Local-energy lower bounds in the S sector of charges −3, −1, +5 with masses 6, 1, ∞

Particles 1, 2 and 3 have charges −3, −1, +5 and masses 6, 1, ∞, and move in continuous space. With ħ = 1,
H = p₁²/12 + p₂²/2 − 15/r₁ − 5/r₂ + 3/r₁₂,
where r₁ and r₂ are measured from particle 3.
The S sector has L = 0 and even parity. Its continuum starts at E∞ = −675, the 1s energy of the pair (1, 3). Bound the bottom E₁ of its spectrum from below without knowing any higher level, with gaps relative to the binding energy B = E∞ − E₁.

Bounds and the final range are rounded outwards (lower ends down, upper ends up). Gaps come from the printed numbers.

Barta's inequality. Take φ = exp(−S), which needn't be normalizable. Writing ψ = φf gives ⟨H⟩ = ∫ |φ|² Σᵢ|∇ᵢf|²/(2mᵢ) + ⟨Hφ/φ⟩, so E₁ is at least the infimum of the local energy Hφ/φ = V + Σᵢ(ΔᵢS − |∇ᵢS|²)/(2mᵢ). The poles of the potential V cancel if S's slope in each distance is exactly that pair's reduced mass times its attraction, here 6 × 15, 1 × 5 and −(6/7) × 3. That gives S₀ = 90r₁ + 5r₂ − (18/7)r₁₂ and, with θᵢ the angle at particle i,
Hφ/φ = −9679/14 + (270/7) cos θ₁ + (90/7) cos θ₂.
This is least on a straight line, since a stationary triangle would need all three cosines' coefficients to share a strict sign. With particle 1, 2 or 3 in the middle it is −10039/14, −9319/14 or −8959/14, so E₁ ≥ −10039/14. Dropping the repulsion gives −687.5, which is better. From above, 111 Hylleraas terms give E₁ ≤ −677.006, which sets the scale B ≈ 2.006.

Cubic corrections. Take S = S₀ + P/(ℓ² + r₁² + r₂²) with ℓ = 0.03, where the cubic P leaves those slopes unchanged wherever two particles meet. Hφ/φ is concave in P, so the best P solves a convex problem. Its terms were dropped one at a time, always the one least missed on a sample of triangles. The table admits them in the reverse order, and gives the best bound so far:
term added | E₁ ≥ | gap/B
r₂(r₁² − r₁₂²) | −10039/14 | 20
r₂² | −702.7 | 13
r₁³ | −681.91 | 2.4
r₂³ | −680.15 | 1.6
r₁² | −678.76 | 0.87
[r₁r₂(r₁ + r₂ − r₁₂) + r₁₂(r₁² + r₂²)/2] | −678.68 | 0.83
r₁₂³ | −677.973 | 0.48
r₁(r₂² − r₁₂²) | −677.737 | 0.36
r₁₂² | −677.664 | 0.33
r₁₂(r₁² − r₂²) | −677.664 | 0.33
With all the terms, ℓ = 0.07 gives −677.886, ℓ = 0.2 gives −680.39 and ℓ = 0.6 gives −686.68.

Certificates. Clearing denominators turns Hφ/φ − E into a polynomial of degree 11, and its Bernstein coefficients are checked to be nonnegative on boxes of size and shape that cover all triangles, however large. With P's coefficients rounded, which can cost a little,
P = 0.26r₂² − 1.9r₂(r₁² − r₁₂²) proves E₁ ≥ −703;
P = 0.0631r₂² − 9.79r₁³ − 1.29r₂(r₁² − r₁₂²) proves E₁ ≥ −682.06;
P = 0.09961r₁² + 0.05902r₂² − 2.402r₁³ − 0.9766r₂³ − 1.286r₂(r₁² − r₁₂²) proves E₁ ≥ −678.77. On a few triangles, the local energy of S₀ compares as follows with that for the last P, whose three parts use the unrounded slopes:
r₁, r₂, r₁₂ | Hφ/φ for S₀ | S's three slopes | V | terms linear in S | quadratic term | Hφ/φ
0.01, 0.02, 0.01 | −717.1 | 90.3, 5.37, −2.20 | −1450.00 | 1521.97 | −718.14 | −646.17
0.01, 0.02, 0.03 | −639.9 | 90.1, 5.69, −1.47 | −1650.0 | 1725.7 | −663.4 | −587.7
0.01, 0.05, 0.04 | −717.1 | 89.8, 4.09, −1.10 | −1525.0000 | 1543.4619 | −692.8165 | −674.3546
0.01, 0.05, 0.06 | −639.9 | 89.6, 3.77, −0.367 | −1550.0 | 1545.8 | −669.0 | −673.2
0.02, 0.01, 0.01 | −665.6 | 90.0, 5.14, −2.39 | −950.00 | 978.67 | −667.63 | −638.96
0.02, 0.03, 0.04 | −653.6 | 89.0, 4.95, −1.17 | −841.7 | 860.1 | −656.5 | −638.1
0.03, 0.04, 0.05 | −657.9 | 88.2, 4.65, −1.06 | −565.0 | 572.5 | −646.8 | −639.3
0.05, 0.02, 0.04 | −659.7 | 87.6, 5.17, −2.03 | −475.00 | 491.34 | −631.25 | −614.91

What holds the cubic bound down at ℓ = 0.03. The dual optimum (uncertified) is a distribution over the triangles where Hφ/φ is least. Each row merges nearby triangles and shows the heaviest:
weight | r₁, r₂, r₁₂
87% | infinitely large, as ≈ 0 : 1.00 : 1.00 (flat)
9% | 0.0162, 0.0596, 0.0664
2% | 0.0051, 0.0600, 0.0549 (flat)
2% | all others

Higher degrees. Take S = S₀ + P/(ℓ² + r₁² + r₂²)ⁿ, with P of degree 2n + 1 and ℓ from a coarse scan:
n | coefficients | ℓ | E₁ ≥ | gap/B | seconds
1 | 10 | 0.03 | −677.664 | 0.33 | 1
2 | 40 | 0.6 | −678.99 | 0.99 | 10
3 | 98 | 0.6 | −677.527 | 0.26 | 70
n = 2 gains nothing. That reflects the search and its choice of ℓ, since at equal ℓ its functions include those of lower n.
So −677.527 ≤ E₁ ≤ −677.006. The binding energy lies between 2.006 and 2.527.